Stretching zero-point energy of (E)-1,3-pentadiene

Consider the 8 bonds to hydrogen of (E)-1,3-pentadiene (SMILES C=C/C=C/C), with the dihedral C–C–C–C near 180°, leaving out all other motion: 1 is C–H (1.095 Å, a = 1.92 Å⁻¹); 2 is C–H (1.093 Å, a = 1.92 Å⁻¹); 3 is C–H (1.097 Å, a = 1.93 Å⁻¹); 4 is C–H (1.098 Å, a = 1.93 Å⁻¹); 5 is C–H (1.098 Å, a = 1.93 Å⁻¹); 6 is C–H (1.101 Å, a = 1.93 Å⁻¹); 7 and 8 are C–H (1.105 Å, a = 1.95 Å⁻¹). With Δrᵢ a bond's extension and aᵢ its Morse parameter, let xᵢ = aᵢΔrᵢ ∈ ℝ, pᵢ = −i∂/∂xᵢ and yᵢ = 1 − exp(−xᵢ). Wilson's kinetic matrix and B3LYP/def2-SVP force constants, rounded and without couplings under 0.4%, give symmetric matrices g and f. In cm⁻¹, H = p·gp + y·fy, with

p·gp = 66.8(p₁² + p₂²) + 67.5(p₃² + p₄² + p₅² + p₆²) + 68.9(p₇² + p₈²) − 4.7p₁p₂ − 3.3(p₆p₇ + p₆p₈) − 3p₇p₈,
y·fy = 37900y₁² + 38400y₂² + 36600y₃² + 36500y₄² + 36400y₅² + 35800y₆² + 34100(y₇² + y₈²) + 300(y₆y₇ + y₆y₈) + 590y₇y₈.

Bound its lowest eigenvalue E. All claims are about this model, not about experiment.

Bounds, including any figure marked "at least", are rounded outwards (lower ones down, upper ones up); within lower bounds, ε and d·η/2 are rounded up, and the bonds' energies down. The percentages below come from the printed numbers.

Uncoupled, each bond would be a Morse oscillator with energy √(gᵢᵢfᵢᵢ) − gᵢᵢ/4, in all 1574.4380 + 1584.8992 + 1554.9074 + 1552.7587 + 1550.6071 + 1537.6346 + 2·1515.5796 = 12386.4042. Since |2gᵢⱼpᵢpⱼ| ≤ ε(gᵢᵢpᵢ² + gⱼⱼpⱼ²) for ε = |gᵢⱼ|/√(gᵢᵢgⱼⱼ), and likewise for f, paying for the cross terms leaves the shares (0.964, 0.964, 1, 1, 1, 0.95, 0.953, 0.953) of the gᵢᵢ and (1, 1, 1, 1, 1, 0.99, 0.986, 0.986) of the fᵢᵢ. So E ≥ 1546.13 + 1556.4 + 1554.9 + 1552.75 + 1550.6 + 1491.52 + 2·1469.42 = 12191.14, and with one quantum in bond 7 the next level is at least 15031.49.

Completing a square with any vector field F(x) gives p·gp ≥ div F − F·g⁻¹F. Take F = N(y − η) for a matrix N with diagonal d, so that div F = Σdᵢ(1 − yᵢ), and put η = f⁻¹d/2. What remains is a quadratic form, and

E ≥ tr N − d·η/2 whenever f − Nᵀg⁻¹N ⪰ 0.

For N = diag(1562.8, 1573.2, 1571.7, 1569.6, 1567.4, 1523.1, 1506.7, 1506.7) that matrix has the pivots 1290, 3.66, 3.84, 1.57, 3.81, 1390, 780, 3.26, and E ≥ 12381.2 − 131.77. The choice N = √(gf) makes the matrix vanish. Its trace is half the sum of the harmonic frequencies 3022.1, 3085.4, 3130.8, 3135.0, 3135.1, 3139.3, 3143.6, 3249.4, which before their rounding is at least 12520.269. It has d = (1590.89, 1601.35, 1571.78, 1569.63, 1567.48, 1554.20, 1532.47, 1532.47) and η = (0.0210, 0.0209, 0.0215, 0.0215, 0.0215, 0.0215, 0.0222, 0.0222), whose unrounded values give d·η/2 ≤ 134.735.

From above, take the product of exp(−bᵢ(1 − mᵢ)xᵢ + bᵢyᵢ), with b = (23.82, 23.98, 23.29, 23.25, 23.22, 23.03, 22.25, 22.25) and means ⟨y⟩ = m = (0.021, 0.0209, 0.0215, 0.0215, 0.0215, 0.0215, 0.0222, 0.0222). Its energy is 6126.40 (kinetic) + 6125.75 (variances) + 134.84 (m·fm). Ritz's method multiplies it by polynomials in y. Each distance below is to the best opposite bound, 12385.546792 or 12385.546794, relative to the anharmonic correction 134.735.

method | bound | distance | time
N diagonal | ≥ 12249.43 | 101% | 30 ms
N on bonds that meet (16 entries) | ≥ 12385.534 | 0.0095% | 30 ms
N full (64 entries) | ≥ 12385.534 | 0.0095% | 9 ms
degree 0 (1 function) | ≤ 12387.0 | 1.1% | 40 ms
degree 2 (45 functions) | ≤ 12385.569 | 0.016% | 40 ms
degree 4 (495 functions) | ≤ 12385.546827 | 2.6×10⁻⁵% | 60 ms
degree 6 (3003 functions) | ≤ 12385.546794 | 1.5×10⁻⁶% | 100 ms

Temple's inequality, with the variance 0.002150 at degree 6 and the next level's bound 15031.49, gives E ≥ 12385.546792. That beats the full N. So 12385.546792 ≤ E ≤ 12385.546794 for (E)-1,3-pentadiene, and the uncoupled value is too high by at least 0.85.

Forcing some entries of N to zero, and maximizing its trace again, shows what the 5 kinds of pair with the largest |NᵢⱼNⱼᵢ| are worth; the loss is the fall in the lower bound. Couplings are relative to the geometric mean of the diagonal, and the correlation of the y's is the Ritz state's.

pairs | bonds | in g | in f | correlation | loss
(1,2) | C–H, C–H | −0.035 | 0 | −0.017 | 55
(6,7) (6,8) | C–H, C–H | −0.024 | 0.004 | −0.014 | 43
(7,8) | C–H, C–H | −0.022 | 0.009 | −0.015 | 20
(1,3) | C–H, C–H | 0 | 0 | 0.000 | <0.3
(1,4) | C–H, C–H | 0 | 0 | 0.000 | <0.3

For other masses, recalculate the full N, and the Ritz value at degree 6 with b and m adapted to the new g. A deuteron on bond 1 makes g₁₁ = 35.99 and 11969.734 ≤ E ≤ 11969.747. A deuteron on bond 2 makes g₂₂ = 35.99 and 11966.951 ≤ E ≤ 11966.964. A deuteron on bond 3 makes g₃₃ = 36.37 and 11975.287 ≤ E ≤ 11975.299. A deuteron on bond 4 makes g₄₄ = 36.37 and 11975.858 ≤ E ≤ 11975.870. A deuteron on bond 5 makes g₅₅ = 36.37 and 11976.431 ≤ E ≤ 11976.442. A deuteron on bond 6 makes g₆₆ = 36.37 and 11979.520 ≤ E ≤ 11979.533. A deuteron on bond 7 makes g₇₇ = 37.12 and 11985.369 ≤ E ≤ 11985.381. In this model deuterium therefore prefers bond 2 (C–H), by at least 2.7 cm⁻¹.

Gaps and ratios use the printed bounds unless stated. Intermediate decimals and uncertified values are each rounded from full precision. The final lower bound is from Temple's inequality.